Levels of a sum of two powers, bounded by its classical partition function

In the continuum in three dimensions, H = −∇² + V(r) (ħ = 1, mass ½), with V(r) = r³ + √r. Bound the lowest level E for ℓ = 0, 1, 2, 5, 6, 8 and 9, from integrals of the Boltzmann factor e^(−tV). Errors, in brackets, are relative to the kinetic energy.

Bounds are rounded outwards (lower ones down, upper ones up). Errors come from the printed numbers, unless stated otherwise.

Dividing out r^ℓ makes each of these levels a ground state in D = 3 + 2ℓ dimensions. There the classical partition function is Z = cJ/t^(D/2), with J = ∫r^(D−1) e^(−tV) dr and c = 2^(1−D)/Γ(D/2). Golden–Thompson gives e^(−tE) ≤ Z for every t (Symanzik's bound). One can instead bound the kinetic energy by the density's entropy (log-Sobolev), and then use Gibbs' variational principle. That raises the bound to E ≥ (D ln(e/2) − ln Z)/t, which is exact for an oscillator. For comparison, Hardy's inequality gives E ≥ min[V + 0.25(D − 2)²/r²]. From above, ψ = e^(−tV/2) has the energy ⟨V⟩ + 0.25t²⟨V′²⟩, where V′ = 0.5/√r + 3r². Integrals are enclosed in interval arithmetic, and errors are measured from the middle of a validated node count's interval.

For ℓ = 0, D = 3, c = 1/(2√π) and 4.4061 < E < 4.4062, with a kinetic energy near 2.17.
- Hardy's inequality gives the minimum of V + 0.25/r², at r ≈ 0.64, so E ≥ 1.67 (126%).
- Symanzik, at t = 0.99: J ≈ 0.1364 and ln Z ≈ −3.243, so E ≥ 3.27 (52%).
- Log-Sobolev, at t = 0.7: J ≈ 0.24122, so tE is at least about 0.9206 + 2.1525, and E ≥ 4.390 (0.74%). Numerically, Gibbs' step causes 72% of the unrounded error.
- The trial state, at t = 0.69: ⟨V⟩ ≈ 2.2501 and ⟨V′²⟩ ≈ 18.5453, so E ≤ 4.458 (2.4%).

The log-Sobolev bound in the other sectors:
ℓ | c | t | J | ln Z | lower
1 | 1/(12√π) | 0.66 | 0.28942 | −3.2584 | 7.261 (0.69%)
2 | 1/(120√π) | 0.63 | 0.54786 | −4.3445 | 10.305 (0.59%)
5 | 1/(665280√π) | 0.57 | 16.101 | −7.5477 | 20.239 (0.40%)
6 | 1/(17297280√π) | 0.55 | 72.754 | −8.4676 | 23.764 (0.36%)
8 | 1/(17643225600√π) | 0.53 | 1803.2 | −10.6373 | 31.070 (0.30%)
9 | 1/(670442572800√π) | 0.52 | 10566.7 | −11.67188 | 34.838 (0.27%)

The other two lower bounds, the trial state's upper bound, and the true level with its uncertified kinetic energy:
ℓ | Hardy | Symanzik | trial state | E between | ⟨T⟩
1 | 4.22 (80%) | 5.29 (52%) | 7.367 (2.1%) | 7.2874 and 7.2875 | 3.83
2 | 7.03 (59%) | 7.42 (52%) | 10.438 (1.8%) | 10.3383 and 10.3384 | 5.61
5 | 16.5 (33%) | 14.3 (52%) | 20.43 (1.3%) | 20.2853 and 20.2854 | 11.5
6 | 19.9 (29%) | 16.7 (52%) | 23.96 (1.1%) | 23.8127 and 23.8128 | 13.6
8 | 27.0 (23%) | 21.8 (52%) | 31.28 (0.88%) | 31.1233 and 31.1234 | 17.9
9 | 30.7 (21%) | 24.4 (52%) | 35.06 (0.83%) | 34.8925 and 34.8926 | 20.2

Hardy beats Symanzik for ℓ = 5, 6, 8 and 9, but never beats log-Sobolev here.